Local energies of the spin-(1, ½) XX comb with a field along z

Each cell n ∈ ℤ has spins aₙ and bₙ of lengths 1 and ½ (ħ = 1), and

H = Σₙ [−(aˣₙaˣₙ₊₁ + aʸₙaʸₙ₊₁) + 0.5 (aˣₙbˣₙ + aʸₙbʸₙ) − 1.5 (aᶻₙ + bᶻₙ)].

Bound the ground-state energy per cell, e, by Barta's inequality with Jastrow functions.

Bounds are rounded outwards (lower ones down, upper ones and ⟨H⟩ up), but a fraction's decimal after ≈ is rounded to the nearest. Gaps come from the printed bounds.

Turning every aₙ by π about z leaves no positive off-diagonal element. The ground state is then nonnegative, so for any ψ > 0, e is an average of the local energy Hψ/ψ per cell over configurations, and at least its minimum. For spins of length s and z component m, put ψ = φ Π √binomial(2s, s + m). A step from m to m ± 1 then contributes s ∓ m in place of a square root. A pattern lists the sites in the order a₁, b₁, a₂, … and repeats. In patterns, +, 0 and − are m = 1, 0 and −1.

For φ = 1 the local energy is −2.25 on +↑, −1.25 on +↓, −2 on 0↑, −0.5 on 0↓, −2.625 on +↑0↑, −3 on +↑−↑ and −2.5 on +↓−↑, and a search of all patterns finds nothing lower than −3.

For φ = Πₙ u^(bᶻₙ) v^((aᶻₙ)²), lowering aᶻₙ and raising aᶻₙ₊₁ multiplies φ by v^(−2aᶻₙ + 2aᶻₙ₊₁ + 2); lowering aᶻₙ and raising bᶻₙ, by u v^(−2aᶻₙ + 1) (with the values before the move).

pattern | local energy | at u = 3, v = 5/4
+↑ | −2.25 | −2.2500
+↓ | −0.75 − 0.5uv⁻¹ | −1.9500
0↑ | −0.75 − 0.25u⁻¹v − v² | −2.4167
0↓ | 0.75 − v² − 0.25uv | −1.7500
+↑0↑ | −2.5 − 0.125u⁻¹v | −2.5521
+↑−↑ | −0.75 − 0.25u⁻¹v⁻¹ − 2v⁻² | −2.0967
+↓0↑ | −1.75 − 0.125u⁻¹v − 0.25uv⁻¹ | −2.4021

Each piece of the local energy depends on at most three consecutive spins, so a configuration is a path through overlapping words, and the lowest is a cycle. The table shows a few, including the lowest from a search of them all, the pattern +↑0↑, so e ≥ −245/96 ≈ −2.5521.

For φ = Πₙ u^(bᶻₙ) v^(2 aᶻₙbᶻₙ) w^(aᶻₙaᶻₙ₊₁), lowering aᶻₙ and raising aᶻₙ₊₁ multiplies φ by v^(−2bᶻₙ + 2bᶻₙ₊₁) w^(−aᶻₙ₋₁ + aᶻₙ − aᶻₙ₊₁ + aᶻₙ₊₂ − 1); lowering aᶻₙ and raising bᶻₙ, by u v^(2aᶻₙ − 1) w^(−aᶻₙ₋₁ − aᶻₙ₊₁).

pattern | local energy | at u = 8/3, v = 8/9, w = 5/6
+↑ | −2.25 | −2.2500
+↓ | −0.75 − 0.5uvw⁻² | −2.4567
0↑ | −0.75 − 0.25u⁻¹v⁻¹ − w⁻¹ | −2.0555
0↓ | 0.75 − w⁻¹ − 0.25uv⁻¹ | −1.2000
+↑+↑0↑ | −29/12 − (1/12)u⁻¹v⁻¹w² | −2.4411
+↑+↑0↓ | −1.25 − (2/3)v⁻² − (1/12)uv⁻¹w⁻² | −2.4538
+↑+↑−↑ | −1.25 − (1/6)u⁻¹vw² − (4/3)w | −2.3997
+↑+↓0↑ | −19/12 − (1/12)u⁻¹v⁻¹w² − (1/3)v² − (1/6)uvw⁻¹ | −2.3452
+↑+↑0↑0↑ | −1.5 − 0.125u⁻¹v⁻¹w − 0.75w⁻¹ | −2.4439
+↑+↓+↑0↑ | −2 − 0.0625u⁻¹v⁻¹w² − 0.125uvw⁻² | −2.4450

With words of seven spins, the search finds no cycle below the pattern +↓, so e ≥ −737/300 ≈ −2.4567.

A matrix-product state of bond dimension 32 gives e ≤ −2.374. Each row below optimizes one factor for every product of z components of its type, but for the conserved total, whose factor affects only ⟨H⟩ and is tuned for that. Distances count places in the order above. The factors printed above were simplified, so a row of the same type can do better. A gap is the distance to −2.374 as a fraction of |e| ≈ 2.374.

products | factors | e ≥ | gap | some lowest patterns | ⟨H⟩ in ψ | time without ⟨H⟩
one site | 2 | −2.542 | 7.1% | +↑0↑, +↑−↑, +↓0↑ | −2.329 | 0.02 s
pairs, distance ≤ 1 | 4 | −2.535 | 6.8% | +↓, +↑0↑, +↑−↑ | −2.330 | 0.04 s
pairs, distance ≤ 2 | 6 | −2.441 | 2.8% | +↑+↑0↑, +↑+↑0↓, +↑+↑−↑ | −2.348 | 0.03 s
pairs, distance ≤ 3 | 8 | −2.439 | 2.7% | +↓, +↑+↓, +↑+↑0↑ | −2.349 | 0.08 s
pairs, distance ≤ 4 | 10 | −2.404 | 1.3% | +↑0↑, +↑+↑+↑0↓, +↑+↑+↑−↑ | −2.355 | 0.5 s
degree ≤ 4, distance ≤ 1 | 6 | −2.535 | 6.8% | +↓, +↑0↑, +↑−↑ | −2.330 | 0.04 s
degree ≤ 4, distance ≤ 2 | 16 | −2.441 | 2.8% | +↑+↑0↑, +↑+↑0↓, +↑+↑−↑ | −2.349 | 0.2 s

So local energies and that state give −2.404 ≤ e ≤ −2.374. The lower bound comes from the optimized factors of the row “pairs, distance ≤ 4”, by a separate certificate that is not printed. For comparison, locally translation-invariant density matrices on seven spins give e ≥ −2.403 (2 s). Altogether, with those density matrices, −2.403 ≤ e ≤ −2.374.